The three lowest ³S levels of Li⁺, with the repulsion screened at κ = 1.5

Two electrons move in continuous space around a fixed nucleus of charge 3. In atomic units,
H = p₁²/2 + p₂²/2 − 3/r₁ − 3/r₂ + exp(−1.5r₁₂)/r₁₂.
The ³S sector has L = 0, even parity and antisymmetry in the positions of 1 and 2. Its continuum starts at E∞ = −4.5, the 1s energy of Li²⁺. Enclose its lowest levels E₁ ≤ E₂ ≤ E₃, relative to the binding energies Bₖ = E∞ − Eₖ, taking the bound on E₄ from a homotopy.

Bounds and the final ranges are rounded outwards (lower ends down, upper ends up), but Ritz values along the path to the nearest. Gaps, shortfalls and margins come from the printed numbers, unless stated otherwise.

The start. Dropping exp(−1.5r₁₂)/r₁₂ leaves the hydrogenic H(0), whose lowest ³S levels are at least −5.6250 (1s2s), −5.0000 (1s3s), −4.7813 (1s4s), −4.6800 (1s5s), −4.6250 (1s6s), −4.5919 (1s7s), −4.5704 (1s8s), −4.5556 (1s9s) and −4.5450 (1s10s).

The homotopy. H(t) = H(0) + t × exp(−1.5r₁₂)/r₁₂ increases with t, so a lower bound on a level holds for all later t. Each step picks a t at which level j is still under the known bound ρ on level j + 1, and bounds level j by Temple's inequality, Eⱼ ≥ ⟨H⟩ − σ²/(ρ − ⟨H⟩), for a function of 101 terms with variance σ². It starts from H(0)'s level 6, and rounds each bound down:
t | known | ⟨H(t)⟩ | σ² | new
1 | E₆ ≥ −4.5919 | −4.62301 | 3.52e-6 | E₅ ≥ −4.6232
1 | E₅ ≥ −4.6232 | −4.67267 | 1.99e-4 | E₄ ≥ −4.6767
So the index falls from 6 to 4, and that level's Ritz value at t = 1 is −4.6766.

The lowest Ritz values along the path, in the homotopy's space of 101 terms:
t | E₁ | E₂ | E₃ | E₄ | E₅
0 | −5.6250 | −5.0000 | −4.7813 | −4.6800 | −4.6250
0.25 | −5.6093 | −4.9959 | −4.7795 | −4.6791 | −4.6245
0.5 | −5.5942 | −4.9918 | −4.7779 | −4.6783 | −4.6240
0.75 | −5.5797 | −4.9879 | −4.7763 | −4.6775 | −4.6235
1 | −5.5657 | −4.9841 | −4.7747 | −4.6766 | −4.6231

Temple and Lehmann. Take the bound on E₄ as ρ = −4.6767. No level lies between E₃ and ρ, so (H − E₃)(H + 4.6767) ≥ 0. Any ψ with ⟨H⟩ < −4.6767 and variance σ² then gives E₃ ≥ ⟨H⟩ − σ²/(−4.6767 − ⟨H⟩). Temple's bound uses the third Rayleigh–Ritz function, and Lehmann's the function that maximizes the right-hand side, among
ψ = P(Ω) exp(−3r₁ − 0.85r₂) + P(Ω − 2) exp(−4.5r₁ − 4.5r₂) − (1 ↔ 2),
where each P(n) is any polynomial of degree n in r₁, r₂, r₁₂ (absent for n < 0). The table gives the Ritz upper bound, that function's variance, the two lower bounds, and the gap from Lehmann to Ritz.
Ω | terms | Ritz | σ² | Temple | Lehmann | gap/B₃ | seconds
1 | 4 | 0.23 | 16.6 | – | – | – | 0.02
2 | 10 | −4.06 | 8.76 | – | – | – | 0.03
3 | 21 | −4.764 | 0.0998 | −6.0 | −4.832 | 0.25 | 0.08
4 | 38 | −4.77434 | 0.00340 | −4.810 | −4.77516 | 0.0030 | 0.2
5 | 63 | −4.77465 | 1.86e-4 | −4.7766 | −4.77477 | 4.4e-4 | 0.4
6 | 97 | −4.774663 | 7.86e-6 | −4.774744 | −4.774684 | 7.6e-5 | 0.8
7 | 142 | −4.7746638 | 1.09e-6 | −4.774675 | −4.7746672 | 1.2e-5 | 2
8 | 199 | −4.77466389 | 1.60e-7 | −4.7746656 | −4.77466437 | 1.7e-6 | 4
Up to Ω = 2 the Ritz value exceeds −4.6767, so no lower bound is given. At Ω = 3, by the unrounded values, Lehmann gives up about 0.0042 in ⟨H⟩ to cut σ² from 0.0998 to 0.00597. Interval arithmetic certifies −4.77466437 ≤ E₃ ≤ −4.77466389, and the upper bound gives the scale B₃ ≈ 0.2747.

A certificate of 10 terms:
ψ = (1 − 2.17r₂ − 0.137r₁₂ + 0.433r₂² + 0.0552r₁₂² + 0.271r₂³ − 0.00892r₁₂³ − 0.0532r₂⁴ + 0.000661r₂r₁₂³) exp(−3r₁ − 0.85r₂) + (0.38r₂r₁₂) exp(−4.5r₁ − 4.5r₂) − (1 ↔ 2)
has ⟨H⟩ ≈ −4.77413 and σ² ≈ 1.80e-4. Subtracting 1.80e-4/0.09743 gives E₃ ≥ −4.7760, which is 0.0049 B₃ short of the upper bound. Refitting without each term in turn, with unrounded coefficients, multiplies the shortfall by 8.3, 10, 5.2, 2.1, 3.0, 11, 1.9, 97, 1.4, 1.7.

What mattered for E₃. With the space at Ω = 6 restricted in one way at a time, the unrounded bounds lie this far from the unrounded Ritz value at Ω = 8, in units of B₃:
restriction | terms | Ritz above | Lehmann below
full space | 97 | 6.0e-7 | 7.2e-5
without exp(−4.5r₁ − 4.5r₂) | 84 | 3.9e-6 | 4.5e-4
no r₁₂ in P | 34 | 1.8e-4 | 0.016
even powers of r₁₂ in P | 58 | 4.5e-5 | 0.011
P linear in r₁₂ | 59 | 1.1e-5 | 0.0031
P quadratic in r₁₂ | 76 | 1.3e-6 | 3.7e-4

Level 2. The lower bound on E₃, rounded down, now serves as ρ = −4.775, with
ψ = P(Ω) exp(−3r₁ − 1.1r₂) + P(Ω − 2) exp(−4.5r₁ − 4.5r₂) − (1 ↔ 2).
Ω | terms | Ritz | σ² | Temple | Lehmann | gap/B₂ | seconds
1 | 4 | −4.28 | 9.49 | – | – | – | 0.03
2 | 10 | −4.974 | 0.0819 | −5.39 | −5.037 | 0.13 | 0.04
3 | 21 | −4.98403 | 5.08e-4 | −4.9865 | −4.98469 | 0.0014 | 0.1
4 | 38 | −4.984124 | 1.52e-4 | −4.98486 | −4.98424 | 2.4e-4 | 0.3
5 | 63 | −4.984127 | 1.152e-5 | −4.984183 | −4.984147 | 4.1e-5 | 0.6
6 | 97 | −4.9841274 | 2.19e-6 | −4.984138 | −4.9841318 | 9.1e-6 | 1
7 | 142 | −4.98412747 | 3.50e-7 | −4.9841292 | −4.98412806 | 1.2e-6 | 2
Up to Ω = 1 the Ritz value exceeds −4.775, so no lower bound is given. At Ω = 2, by the unrounded values, Lehmann gives up about 0.0057 in ⟨H⟩ to cut σ² from 0.0819 to 0.0131. So −4.98412806 ≤ E₂ ≤ −4.98412747, and the upper bound gives the scale B₂ ≈ 0.4841.

A certificate of 9 terms:
ψ = (1 − 1.91r₂ − 0.154r₁₂ + 0.0225r₁r₂ − 0.0252r₁r₁₂ + 0.0522r₁₂² + 0.255r₂³ − 0.00525r₁₂³) exp(−3r₁ − 1.1r₂) + (0.354r₂r₁₂) exp(−4.5r₁ − 4.5r₂) − (1 ↔ 2)
has ⟨H⟩ ≈ −4.98399 and σ² ≈ 2.41e-4. Subtracting 2.41e-4/0.20899 gives E₂ ≥ −4.9852, which is 0.0022 B₂ short of the upper bound. Refitted without each term in turn, the shortfall grows by factors of 140, 360, 6.0, 1.3, 1.3, 3.2, 570, 1.9, 1.9.

Where the slack in E₂ is. By quadrature, each range of the larger distance holds these shares of the Ritz function's probability and variance:
max(r₁, r₂) | probability at Ω = 6 | σ² at Ω = 2 | σ² at Ω = 6
below 0.2 | < 0.1% | 7.4% | 3.5%
0.2 to 0.9 | 0.8% | 50.8% | 33.3%
0.9 to 5 | 57.9% | 39.1% | 58.8%
5 to 10 | 41.1% | 2.7% | 4.0%
above 10 | 0.2% | < 0.1% | 0.4%

Level 1. The lower bound on E₂, rounded down, now serves as ρ = −4.985, with
ψ = P(Ω) exp(−3r₁ − 1.7r₂) + P(Ω − 2) exp(−4.5r₁ − 4.5r₂) − (1 ↔ 2).
Ω | terms | Ritz | σ² | Temple | Lehmann | gap/B₁ | seconds
0 | 1 | −4.8 | 11.5 | – | – | – | 0.02
1 | 4 | −5.549 | 0.222 | −5.95 | −5.621 | 0.068 | 0.02
2 | 10 | −5.56555 | 0.00241 | −5.5698 | −5.56649 | 8.8e-4 | 0.04
3 | 21 | −5.56571 | 3.61e-4 | −5.56634 | −5.56583 | 1.1e-4 | 0.1
4 | 38 | −5.5657206 | 1.48e-5 | −5.565747 | −5.565733 | 1.2e-5 | 0.2
6 | 97 | −5.56572085 | 5.94e-7 | −5.5657219 | −5.56572133 | 4.5e-7 | 1
Up to Ω = 0 the Ritz value exceeds −4.985, so no lower bound is given. At Ω = 2, by the unrounded values, Lehmann gives up about 3.2e-4 in ⟨H⟩ to cut σ² from 0.00241 to 7.27e-4. So −5.56572133 ≤ E₁ ≤ −5.56572085, and the upper bound gives the scale B₁ ≈ 1.066.

A certificate of 8 terms:
ψ = (r₁₂ + 5.2r₂² − 0.89r₁r₂ − 0.62r₁² + 1.1r₁r₁₂ + 0.35r₁r₂²r₁₂ − 0.64r₁r₂r₁₂² + 0.29r₁r₁₂³) exp(−3r₁ − 1.7r₂) − (1 ↔ 2)
has ⟨H⟩ ≈ −5.5654493 and σ² ≈ 7.26e-4. Subtracting 7.26e-4/0.5804493 gives E₁ ≥ −5.56671, which is 9.3e-4 B₁ short of the upper bound. Refitted without each term in turn, the shortfall grows by factors of 6.6, 2600, 3.5, 3.0, 3.5, 2.8, 2.9, 2.4.

Uncertified moments of three trial functions for E₁, where a cusp is the mean logarithmic slope of ψ at contact:
function | Ritz, Ω = 2 | Lehmann, Ω = 2 | Ritz, Ω = 6
⟨r₁⟩ = ⟨r₂⟩ | 1.296 | 1.282 | 1.302
⟨r₁₂⟩ | 2.177 | 2.150 | 2.187
⟨1/r₁₂⟩ | 0.5367 | 0.5430 | 0.5355
cusp in r₁ (Kato's value: −3) | −2.994 | −2.999 | −3.000

What the starting level buys:
start at t = 0 | steps in t | E₄ ≥ | margin over E₃'s upper bound, in B₃
E₄ ≥ −4.68 | none | −4.68 | 0.34
E₅ ≥ −4.625 | 1 | −4.6768 | 0.36
E₆ ≥ −4.5919 | 1, 1 | −4.6767 | 0.36
E₇ ≥ −4.5704 | 1, 1, 1 | −4.6767 | 0.36
E₈ ≥ −4.5556 | 1, 1, 1, 1 | −4.6767 | 0.36
E₉ ≥ −4.545 | 1, 1, 1, 1, 1 | −4.6767 | 0.36

What follows. One unit of energy is about 27.211 eV, and the approximate values come from the lower ends. The last 2 columns show how far each lower bound falls short of the best upper one, divided by that level's scale.
k | Bₖ | ≈ Bₖ in eV | H(0) | Lehmann
1 | 1.06572085 to 1.06572133 | 29.0 | 0.056 | 4.5e-7
2 | 0.48412747 to 0.48412806 | 13.2 | 0.033 | 1.2e-6
3 | 0.27466389 to 0.27466437 | 7.47 | 0.024 | 1.7e-6
The fourth ³S level is bound by at most 0.18.